A copper complex with 17 nuclei, in a field

An electron spin 1/2 has H = 100 Sᶻ + Σ A S·I (model values, MHz) with 8 × ¹H (I = 1/2, A = 24), 8 × ³⁵Cl (I = 3/2, A = 6) and 1 × ⁶³Cu (I = 3/2, A = −60). Bound the lowest energy E at M = Sᶻ + Σ Iᶻ = −11, 0 and 13.

Bounds are rounded outwards (lower ones down, upper ones up), and the pieces' minima and the coefficients in Hψ/ψ are rounded down. Gains and percentages come from the printed bounds.

A star of bonds has no sign problem, so by Perron–Frobenius each group's total spin K is maximal in the lowest state, K = (4, 12, 3/2). Give each a piece A S·K + βSᶻ − μm, with m = Sᶻ + Kᶻ. These sum to H − μM if Σβ = 100 + 2μ, and then E ≥ μM + the sum of their minima. Their lower Breit–Rabi levels are −A/4 − μm − ½√(A²(K+½)² + 2Aβm + β²), or AK/2 ± β/2 − μm in the stretched states m = ±(K+½). With μ = 0, β = (93, 7, 0) gives E ≥ −100.786 − 42.244 − 45.000 = −188.03 at every M.

Barta's bound is E ≥ min Hψ/ψ for any ψ > 0, with the off-diagonal elements made negative. View a group as 2K qubits with n up, and take ψ = Π zⁿ. To the diagonal energy, flip-flops add −Σ|A|z(2K − n)/2 with the electron up, and −Σ|A|n/(2z) with it down.

M = −11. The basis state Sᶻ = −1/2, Kᶻ = (3, −12, −3/2) gives E ≤ −(100 + 24×3 − 6×12 + 60×3/2)/2 = −95. With μ = −4.5 the minima are:
  A = 24, β = 40, at m = −1/2: −6 − 2.25 − ½√(108² − 960 + 40²) ≥ −63.712
  A = 6, β = 69, at m = −19/2: −1.5 − 42.75 − ½√(75² − 7866 + 69²) ≥ −69.350
  A = −60, β = −18, at m = 0: 15 − ½√(120² + 18²) ≥ −45.672
So E ≥ −63.712 − 69.350 − 45.672 + 49.5 = −129.234. With z = (1.02, 0.145, 1), Hψ/ψ is at least:
  electron up, Σn = 6: −187.36 + 24.24n₁ + 3.435n₂, least at (0, 3, 3): −177.055
  electron down, Σn = 7: −11 − 23.765n₁ − 23.69n₂, least at (7, 0, 0): −177.355
So E ≥ −177.355 by Barta. Diagonalizing 48 states certifies [−123.397, −123.396], with ⟨Kᶻ⟩ ≈ (−0.18, −10.02, −0.64).

M = 0. The basis state Sᶻ = −1/2, Kᶻ = (4, −2, −3/2) gives E ≤ −(100 + 24×4 − 6×2 + 60×3/2)/2 = −137. With μ = −2.4 the minima are:
  A = 24, β = 24.2, at m = 5/2: −6 + 6 − ½√(108² + 2904 + 24.2²) ≥ −61.551
  A = 6, β = 80, at m = −5/2: −1.5 − 6 − ½√(75² − 2400 + 80²) ≥ −56.554
  A = −60, β = −9, at m = −2 (stretched): −45 + 4.5 − 4.8 ≥ −45.300
So E ≥ −61.551 − 56.554 − 45.300 = −163.405. With z = (1.47, 1.47, 1), Hψ/ψ is at least:
  electron up, Σn = 17: −325.96 + 29.64n₁ + 7.41n₂, least at (0, 14, 3): −222.22
  electron down, Σn = 18: −11 − 20.164n₁ − 5.041n₂, least at (8, 10, 0): −222.722
So E ≥ −222.722 by Barta. Diagonalizing 72 states certifies [−157.401, −157.400], with ⟨Kᶻ⟩ ≈ (2.52, −1.05, −1.12).

M = 13. The basis state Sᶻ = −1/2, Kᶻ = (4, 11, −3/2) gives E ≤ −(100 + 24×4 + 6×11 + 60×3/2)/2 = −176. With μ = −1 the minima are:
  A = 24, β = 67, at m = 7/2: −6 + 3.5 − ½√(108² + 11256 + 67²) ≥ −85.279
  A = 6, β = 35, at m = 19/2: −1.5 + 9.5 − ½√(75² + 3990 + 35²) ≥ −44.058
  A = −60, β = −4, at m = 0: 15 − ½√(120² + 4²) ≥ −45.034
So E ≥ −85.279 − 44.058 − 45.034 − 13 = −187.371. With z = (3.89, 18.6, 1), Hψ/ψ is at least:
  electron up, Σn = 30: −1791.64 + 58.68n₁ + 58.8n₂, least at (8, 19, 3): −205
  electron down, Σn = 31: −11 − 15.085n₁ − 3.162n₂, least at (8, 23, 0): −204.406
So E ≥ −205 by Barta. Diagonalizing 32 states certifies [−182.313, −182.312], with ⟨Kᶻ⟩ ≈ (3.87, 11.04, −1.44).

Each bound's distance from the upper end of E's enclosure, relative to that end's gain below the basis state. The last two bounds optimize a log ψ that is quadratic in the n's:
M | gain | pieces | Barta | quadratic, lower | quadratic, upper
−11 | 28.396 | 21% | 190% | −124.60 (4.2%) | −123.384 (0.042%)
0 | 20.4 | 29% | 320% | −161.38 (20%) | −157.306 (0.46%)
13 | 6.312 | 80% | 359% | −183.97 (26%) | −182.259 (0.84%)